Magnetization steps of spins 1 on a 19-site fragment of the simple cubic lattice

All 19 sites have spin s = 1. H = Σ J Sᵢ·Sⱼ over 30 bonds:
J = 1 on 1–3, 1–7, 2–3, 2–9, 3–4, 3–5, 3–10, 4–11, 5–13, 6–7, 6–9, 7–8, 7–10, 7–15, 8–11, 9–10, 9–12, 9–16, 10–11, 10–13, 10–17, 11–14, 11–18, 12–13, 13–14, 13–19, 15–17, 16–17, 17–18, 17–19
Bound the lowest energy E(S) of each total spin. With M the total Sᶻ, which M are provably the ground state's in H − hM?

Bounds on E(S) are rounded outwards (lower ones down, upper ones up), and the largest ε is rounded up. Gaps, steps and percentages come from the printed numbers.

The polarized state has E(19) = 30×1 = 30. A magnon Σ uᵢS⁻ᵢ lowers this by ε if εuᵢ = Σⱼ J sⱼ(uᵢ − uⱼ). Here Σⱼ J sⱼ is 2 on {1,2,4,5,6,8,12,14,15,16,18,19}, 5 on {3,7,9,11,13,17} and 6 on {10}, which leads to ε(ε − 1)³(ε − 2)⁶(ε − 6)³(ε² − 7ε + 8)²(ε² − 13ε + 38) = 0. The largest ε is the top root of ε² − 13ε + 38, just under 8.5616. With each spin split into 2s spins 1/2, magnons are bosons whose hard cores and SᶻSᶻ repulsion (J > 0) only raise the energy, so E(19 − k) ≥ 30 − 8.5616k, and ε is the saturation field.

For S = 9, split H − (48/11)M into solvable pieces and their symmetry images, whose minima add up to a lower bound. S(A) sums the spins on the sites A, and a ⊗ b → c gives the sizes of two spins and of their sum. M′ is a piece's own M:
  (8/11) S₃·S(1,5) − (16/11)M′ is least at 1 ⊗ 2 → 1: (8/11)×(−3) − (16/11)×1 = −40/11 [12 images]
  (1/11) S₃·S(1,10) − (2/11)M′ is least at 1 ⊗ 2 → 1: (1/11)×(−3) − (2/11)×1 = −5/11 [24 images]
  (2/33) S₃·S(1,2,4) − (2/11)M′ is least at 1 ⊗ 3 → 2: (2/33)×(−4) − (2/11)×2 = −20/33 [24 images]
  (7/11) S₁₀·S(3,7,9,11,13,17) is least at 1 ⊗ 6 → 5: (7/11)×(−7) = −49/11
Bonds in several pieces get their full J: 8/11 + 1/11 + 3×2/33 = 1 on 1–3; 7/11 + 4×1/11 = 1 on 3–10 (and bonds equivalent by symmetry). The pieces' fields total 2×16/11 + 8×2/11 = 48/11 on 1…9, 11…19; 24×2/11 = 48/11 on 10. The sum is −12×40/11 − 24×5/11 − 24×20/33 − 49/11 = −809/11, so at M = S, E(S) ≥ −809/11 + (48/11)S.

A moment bound minimizes ⟨H⟩ requiring only ⟨O†O⟩ ≥ 0 for spin polynomials O of a given degree (at degree 3, scalars and vectors on connected sites), and that S² acts as S(S+1) in the moments used. From degree 2 it also uses two facts about a sector's lowest state: ⟨[H, Sᵢ·Sⱼ×Sₖ]⟩ = 0, and ⟨[O, [H, O]]⟩ ≥ 0 for O = Σ c Sᵢ·Sⱼ. At S = 9 the sizes are 11 (<0.1 s), 436 (1 s) and 1632 (6 s) moments. Certified bounds on E(S), with the pieces retuned for each S:
S | multiplets | magnons ≥ | pieces ≥ | degree 1 ≥ | degree 2 ≥ | degree 3 ≥ | trial ≤
18 | 18 | 21.438 | 21.384 | −15.404 | 21.277 | 21.438 | 21.439
17 | 171 | 12.876 | 13.000 | −22.060 | 13.617 | 13.901 | 13.920
16 | 1121 | 4.315 | 5.250 | −28.317 | 6.749 | 7.152 | 7.206
15 | 5643 | −4.247 | −2.053 | −34.183 | 0.411 | 0.892 | 0.973
14 | 23,085 | −12.808 | −9.047 | −39.664 | −5.468 | −4.949 | −4.849
13 | 79,458 | −21.370 | −15.572 | −44.766 | −10.920 | −10.397 | −10.282
12 | 235,467 | −29.932 | −20.600 | −49.492 | −15.964 | −15.461 | −15.337
11 | 610,470 | −38.493 | −25.400 | −53.846 | −20.609 | −20.149 | −20.020
10 | 1,400,528 | −47.055 | −29.910 | −57.830 | −24.861 | −24.463 | −24.336
9 | 2,866,302 | −55.616 | −34.273 | −59.200 | −28.724 | −28.402 | −28.284
8 | 5,261,670 | −64.178 | −36.000 | −57.260 | −32.191 | −31.959 | −31.862
7 | 8,690,638 | −72.740 | −36.000 | −55.323 | −35.147 | −35.077 | −35.062
6 | 1.3×10⁷ | −81.301 | −36.000 | −53.391 | −33.977 | −33.856 | −33.669
5 | 1.7×10⁷ | −89.863 | −36.000 | −51.462 | −32.808 | −32.629 | −32.320
4 | 2.1×10⁷ | −98.424 | −36.000 | −49.536 | −31.662 | −31.422 | −30.935
3 | 2.2×10⁷ | −106.986 | −36.000 | −47.612 | −30.547 | −30.244 | −29.600
2 | 1.9×10⁷ | −115.548 | −36.000 | −45.685 | −29.473 | −29.106 | −28.282
1 | 1.3×10⁷ | −124.109 | −36.000 | −43.728 | −28.465 | −28.022 | −27.008
0 | 4,805,595 | −132.671 | −36.000 | −41.077 | −27.559 | −26.989 | −25.751

Relative to the spectrum's width, about 30 + 35.062 = 65.062, the worst gaps to the trial energies are 164% for magnons (at S = 0), 16% for pieces (at S = 0), 57% for degree 1 (at S = 18), 2.8% for degree 2 (at S = 0) and 1.9% for degree 3 (at S = 0).

M = S is lowest wherever its trial energy − hS is below the lower bound − hS′ of every other spin S′. That proves these steps below saturation:
  M = 7 between h = 0 and −31.959 + 35.062 = 3.103
  M = 8 between h = −31.862 + 35.077 = 3.215 and −28.402 + 31.862 = 3.46
  M = 9 between h = −28.284 + 31.959 = 3.675 and −24.463 + 28.284 = 3.821
  M = 10 between h = −24.336 + 28.402 = 4.066 and −20.149 + 24.336 = 4.187
  M = 11 between h = −20.02 + 24.463 = 4.443 and −15.461 + 20.02 = 4.559
  M = 12 between h = −15.337 + 20.149 = 4.812 and −10.397 + 15.337 = 4.94
  M = 13 between h = −10.282 + 15.461 = 5.179 and −4.949 + 10.282 = 5.333
  M = 14 between h = −4.849 + 10.397 = 5.548 and 0.892 + 4.849 = 5.741
  M = 15 between h = 0.973 + 4.949 = 5.922 and 7.152 − 0.973 = 6.179
  M = 16 between h = 7.206 − 0.892 = 6.314 and 13.901 − 7.206 = 6.695
  M = 17 between h = 13.92 − 7.152 = 6.768 and 21.438 − 13.92 = 7.518
  M = 18 between h = 21.439 − 13.901 = 7.538 and 30 − 21.439 = 8.561
The widest of these, at 7/19 of the full M, spans 36% of the saturation field. With the upper and lower bounds swapped, the same test shows that S = 0, 1, 2, 3, 4, 5 and 6 are never lowest at any h ≥ 0. The graph is bipartite, so Lieb–Mattis gives S = 7 at h = 0 without any numerics.